Temple's bound by hand for the lowest Pᵉ level of charges −3, −1, +6 with masses 3, 2, 27

Particles 1, 2 and 3 have charges −3, −1, +6 and masses 3, 2, 27, and move in continuous space. With ħ = 1,
H = p₁²/6 + p₂²/4 + p₃²/54 − 18/r₁ − 6/r₂ + 3/r₁₂,
where r₁ and r₂ are measured from particle 3 and p₃ = −p₁ − p₂.
The Pᵉ sector has L = 1 and even parity. It has no s orbitals, so its continuum starts at E∞ = −109.35, the 2p energy of the pair (1, 3), whose reduced mass is 2.7. Enclose its lowest level E₁ with a single exponential, relative to the binding energy B = E∞ − E₁.

Bounds are rounded outwards (lower ones down, upper ones up). Gaps and the final percentages come from the printed numbers.

Removing the recoil. Particle 3's kinetic energy and a share of particle 1's attraction form a hydrogenic problem, with no s wave in this sector, so p₃²/54 − 1.8/r₁ ≥ −27 × 1.8²/8. That leaves an atom with a fixed centre:
H ≥ H′ = p₁²/6 + p₂²/4 − 16.2/r₁ − 6/r₂ + 3/r₁₂ − 10.935

The next level. Removing the positive term 3/r₁₂ lowers the first levels to −118.35 (2p2p), −113.35 (2p3p), −111.6 (2p4p) and −110.79 (2p5p). On 2p2p, 2p3p and 2p4p, r₁₂ has the matrix D ≈ [0.43138, −0.14397, −0.059745; −0.14397, 1.0483, −0.31146; −0.059745, −0.31146, 1.9204], and by Cauchy–Schwarz 1/r₁₂ is at least the operator that is D⁻¹ on them and 0 elsewhere (Bazley's projection). Adding 3D⁻¹ to their energies gives [−110.95824, 1.13834, 0.41458; 1.13834, −110.16804, 0.55148; 0.41458, 0.55148, −109.93549], with eigenvalues −111.7683, −110.3943 and −108.8991. 2p5p and the higher states stay put, so, rounding down, E₂ ≥ −110.79. With no level in between, (H − E₁)(H + 110.79) ≥ 0, which is Temple's E₁ ≥ ⟨H⟩ − σ²/(−110.79 − ⟨H⟩) for a state with ⟨H⟩ < −110.79 and variance σ².

An uncorrelated function. Take φ = A exp(−24.3r₁ − 2.4r₂), with wⱼ = xⱼ + iyⱼ, A = w₁z₂ − z₁w₂ and θᵢ the angle at particle i:
Hφ/φ ≈ −110.89667 − 154/(45r₂) + 3/r₁₂ − 2.16 cos θ₃.
Here ⟨1/r₂⟩ = 1.2, ⟨1/r₁₂⟩ ≈ 1.18879 and ⟨cos θ₃⟩ = 0, so ⟨H⟩ ≈ −110.89667 − 4.10667 + 3.56637 = −111.43697, which rounds up to −111.4369. Also ⟨1/r₁₂²⟩ ≈ 1.86977, ⟨1/r₂²⟩ = 1.92, ⟨1/(r₂r₁₂)⟩ ≈ 1.87720, ⟨cos² θ₃⟩ = 0.2 and ⟨cos θ₃/r₁₂⟩ ≈ 0.0370909. The covariances of 1/r₂, 1/r₁₂ and cos θ₃ are
[0.480000, 0.450652, 0; 0.450652, 0.456548, 0.0370909; 0, 0.0370909, 0.200000].
Weighted by the coefficients in Hφ/φ, the diagonal gives 5.6216 + 4.1089 + 0.9331 and the cross terms −9.7341, so σ² ≈ 0.9295. Subtracting 0.9295/0.6469 gives −112.874 ≤ E₁ ≤ −111.4369.

A correlated function. Take φ = A exp(−24.3r₁ − 2.2r₂ − 0.15r₁₂):
Hφ/φ ≈ −110.6590 − 491/(135r₂) + 3.25/r₁₂ − 1.215 cos θ₁ − 0.165 cos θ₂ − 1.98 cos θ₃.
Here ⟨1/r₂⟩ ≈ 1.1743, ⟨1/r₁₂⟩ ≈ 1.1651, ⟨cos θ₁⟩ ≈ 0.089723, ⟨cos θ₂⟩ ≈ 0.99103 and ⟨cos θ₃⟩ ≈ 0.0061175, so ⟨H⟩ ≈ −110.6590 − 4.2710 + 3.7866 − 0.1090 − 0.1635 − 0.0121 = −111.428. The covariances of 1/r₂, 1/r₁₂, cos θ₁, cos θ₂ and cos θ₃ are
[0.45879, 0.43307, 0.035643, −0.0089073, −5.4984e-5; 0.43307, 0.43990, −7.7896e-4, −0.0086039, 0.035643; 0.035643, −7.7896e-4, 0.19888, −7.0814e-4, −0.19637; −0.0089073, −0.0086039, −7.0814e-4, 4.6097e-4, −7.3311e-4; −5.4984e-5, 0.035643, −0.19637, −7.3311e-4, 0.20009].
Weighted by the coefficients in Hφ/φ, the diagonal gives 6.069 + 4.646 + 0.294 + 0.00001 + 0.784 and the cross terms −11.323, so σ² ≈ 0.470. Subtracting 0.470/0.638 gives −112.165 ≤ E₁ ≤ −111.428.

For scale, a separate calculation with 111 Hylleraas terms gives −111.511137 ≤ E₁ ≤ −111.511114, whose upper end gives B ≈ 2.16. These are several choices of exp(−αr₁ − βr₂ + γr₁₂), some tuned on a coarse grid:
choice | α, β, γ | E₁ ≤ | σ² | E₁ ≥ | gap/B
hydrogenic | 24.3, 5.5862…, 0 | −109.723 | 19.0 | none, as ⟨H⟩ > −110.79 | –
tuned for ⟨H⟩ at γ = 0 | 24.3, 3, 0 | −111.4977 | 1.197 | −113.190 | 0.78
tuned for Temple at γ = 0 | 24.3, 2.4, 0 | −111.4369 | 0.9295 | −112.874 | 0.67
tuned for ⟨H⟩ | 24.3, 2.8, −0.15 | −111.505 | 0.609 | −112.357 | 0.39
tuned for Temple | 24.3, 2.2, −0.15 | −111.428 | 0.470 | −112.165 | 0.34
exact cusps | 24.3, 5.5862…, 1.8 | −110.524 | 72.3 | none, as ⟨H⟩ > −110.79 | –

One more term, ψ = (1 + t f) A exp(−24.3r₁ − 2.2r₂ − 0.15r₁₂), with t chosen for the lower bound:
f | t | E₁ ≤ | σ² | E₁ ≥ | gap/B
r₁₂² | −0.016 | −111.437 | 0.448 | −112.130 | 0.32
r₁r₂ cos θ₃ | 0.035 | −111.428 | 0.441 | −112.120 | 0.32
r₂² | 0.094 | −111.368 | 0.445 | −112.138 | 0.36
The table leaves out f = r₁₂, (r₁ − r₂)², r₁r₂, r₁, r₂ and (r₁₂ − r₂), each of which removes under 3% of the lower bound's error. For f = r₁r₂ cos θ₃, in Lehmann's form, E₁ ≥ −110.79 + ‖(H + 110.79)ψ‖²/⟨ψ|H + 110.79|ψ⟩ ≈ −110.79 − (0.8769 − 1.584t + 22.32t²)/(0.6380 + 0.01641t − 0.2536t²), which at t = 0.035 is at least −112.120.

Measured from −111.511114, that function's upper bound is 3.8% of B higher and its lower bound 28% lower, against 320% without repulsion. Bazley's small matrix itself gives E₁ ≥ −111.769, which is 12% lower, and so beats every Temple bound from these one- and two-term functions.